Enclosing the natural occupation numbers of thionyl fluoride

Thionyl fluoride, F₂OS, has the SMILES FS(F)=O, whose order numbers its heavy atoms. The conformer taken has these (x, y, z) in Å and their images under x → −x: F1 (1.16, −0.21, 0.74), S2 (0, 0.51, −0.10), O4 (0, −0.10, −1.39). Ĥ is the Coulomb Hamiltonian of 26 electrons (16 more are frozen) in 15 orbitals: 7a′² 3a″² 8a′² 9a′² 4a″² 10a′² 11a′² 5a″² 12a′² 6a″² 13a′² 7a″² 14a′² of Hartree–Fock (RHF) in cc-pVDZ, and the lowest 2 of the 3 virtual combinations closest to the STO-3G space. Its rounded integrals define a finite-basis problem, not the continuum one. Energies are in mEh, with totals counted from E(RHF) = −671.196 Eh. The Fock levels are 7a′ −1705, 3a″ −1646, 8a′ −1458 (67% on O4), 9a′ −982 (40% on S2), 4a″ −808, 10a′ −786, 11a′ −761, 5a″ −709, 12a′ −698 (37% on O4), 6a″ −672, 13a′ −602 (51% on O4), 7a″ −551 (77% on O4), 14a′ −494 (50% on O4), 8a″ 212 (64% on S2) and 15a′ 271 (61% on S2). Percentages are uncertified weights of orbitals on atoms and, below, of vectors in excitations i → a of the RHF determinant (only the largest are listed).

ψ is the lowest of 2130 ¹A′ states (in Cs), and n₁ ≥ … ≥ n₁₅ are the eigenvalues of its spin-summed one-electron density matrix. Given sharp floors L under its energy and β under the next level, bound them from the energies E and occupations of trial states φ: the normalized Møller–Plesset wavefunctions through a given order. Bounds are rounded outwards. Widths are taken from the printed bounds; other table entries, intermediate steps and diagnostics use unrounded values.

As an exception, sums of occupations come from their rounded bounds. The margin (±) from Weyl's inequality is rounded up.

The second ¹A′ level (48% 14a′ → 15a′), rounded down, is β = 346. A verified Cholesky factorization of Ĥ − β plus a rank-one term proves that only ψ lies below it (this step needs the whole matrix, and is not timed below). A converged Temple bound gives L ≈ −54.0472. By Eckart, the angle between φ and ψ has sin²θ ≤ (E − L)/(β − L). Half of any orbital's occupation is a probability, sin²α, and no measurement separates two states by more than their angle, so α moves by at most θ. By min–max this holds for each n_k.

Order 2 lies 1.0662 above L, so θ ≤ arcsin √(1.0662/400.047) ≈ 0.05165. Its n₁₄ = 0.0310 has α = 0.1249, so ψ's lies between 2 sin²(0.1249 − θ) and 2 sin²(0.1249 + θ), in [0.010, 0.062]. Its n₁₃ = 1.9822 has α = 1.4762, so ψ's lies between 2 sin²(1.4762 − θ) and 2 sin²(1.4762 + θ), in [1.957, 1.997]. Weyl's inequality with the trace distance gives only n₁₄ = 0.0310 ± 0.104, which does not even prove it positive. The last column divides by the uncertified true n₁₄ = 0.0393.
φ | dimension | ms to find φ | E − L | θ ≤ | true θ (uncertified) | n₁₃ of φ | of ψ | n₁₄ of φ | of ψ | width/n₁₄
RHF | 1 | <0.1 | 54.0 | 0.377 | 0.20 | 2 | [1.729, 2] | 0 | [0, 0.271] | 6.9
order 1 | 196 | 4 | 6.19 | 0.125 | 0.075 | 1.9886 | [1.920, 2] | 0.0226 | [0, 0.106] | 2.7
order 2 | 2130 | 7 | 1.07 | 0.0517 | 0.030 | 1.9822 | [1.957, 1.997] | 0.0310 | [0.010, 0.062] | 1.3
order 3 | 2130 | 10 | 0.247 | 0.0249 | 0.014 | 1.9787 | [1.967, 1.988] | 0.0366 | [0.024, 0.052] | 0.71
order 4 | 2130 | 12 | 0.0662 | 0.0129 | 0.0065 | 1.9775 | [1.971, 1.983] | 0.0379 | [0.031, 0.046] | 0.38
order 6 | 2130 | 16 | 0.00644 | 0.00402 | 0.0017 | 1.9766 | [1.9748, 1.9783] | 0.0390 | [0.0368, 0.0413] | 0.11
order 8 | 2130 | 20 | 0.000784 | 0.00140 | 0.00052 | 1.9764 | [1.9757, 1.9770] | 0.0392 | [0.0384, 0.0400] | 0.041

With order 8's θ ≤ 0.00140, the largest occupations are:
occupation | φ's natural orbital | in φ | α | in ψ
n₁ | 81% 8a′ | 2.0000 | 1.5662 | [1.999927, 1.999980]
n₂ | 61% 5a″ | 1.9999 | 1.5628 | [1.999822, 1.999913]
n₃ | 27% 11a′ | 1.9999 | 1.5627 | [1.999820, 1.999912]
n₄ | 75% 7a′ | 1.9999 | 1.5624 | [1.999808, 1.999903]
n₅ | 54% 3a″ | 1.9999 | 1.5623 | [1.999802, 1.999898]
n₆ | 52% 11a′ | 1.9997 | 1.5595 | [1.99967, 1.99981]
n₇ | 54% 10a′ | 1.9981 | 1.5396 | [1.99788, 1.99824]
n₈ | 77% 6a″ | 1.9968 | 1.5309 | [1.99659, 1.99705]
n₉ | 54% 9a′ | 1.9956 | 1.5239 | [1.99534, 1.99587]
n₁₀ | 27% 13a′ | 1.9924 | 1.5089 | [1.99200, 1.99270]
n₁₁ | 47% 4a″ | 1.9874 | 1.4912 | [1.98690, 1.98780]

The weak occupations, from n₁₄ on and including those not shown, add up to [0.0736, 0.0768], while 26 less the others gives [0.0722, 0.0784]. Between 0.02 and 1.98, a common rule for choosing active orbitals, lie n₁₂ to n₁₅, and provably no others. Lowering L by 0.1 would widen n₁₄ to [0.030, 0.049], by 1 to [0.016, 0.072] and by 10 to [0, 0.172].

Varying S2–O4 (moving its two sides rigidly), with new orbitals, order 8 gives:
S2–O4 | E − L | β − L | θ ≤ | n₁₃ of φ | of ψ | n₁₄ of φ | of ψ
1.20 Å | 0.000216 | 474 | 0.000675 | 1.9804 (14a′) | [1.98018, 1.98072] | 0.0310 (8a″) | [0.03070, 0.03137]
1.43 Å | 0.000784 | 400 | 0.00140 | 1.9764 (14a′) | [1.9757, 1.9770] | 0.0392 (8a″) | [0.0384, 0.0400]
1.70 Å | 0.0702 | 351 | 0.0142 | 1.9723 (12a′) | [1.965, 1.979] | 0.0393 (8a″) | [0.031, 0.048]
1.90 Å | 0.0904 | 171 | 0.0230 | 1.9314 (13a′) | [1.913, 1.948] | 0.0807 (15a′) | [0.063, 0.100]
2.30 Å | 0.750 | 50 | 0.123 | 1.9734 (14a′) | [1.888, 2] | 0.0688 (15a′) | [0.008, 0.186]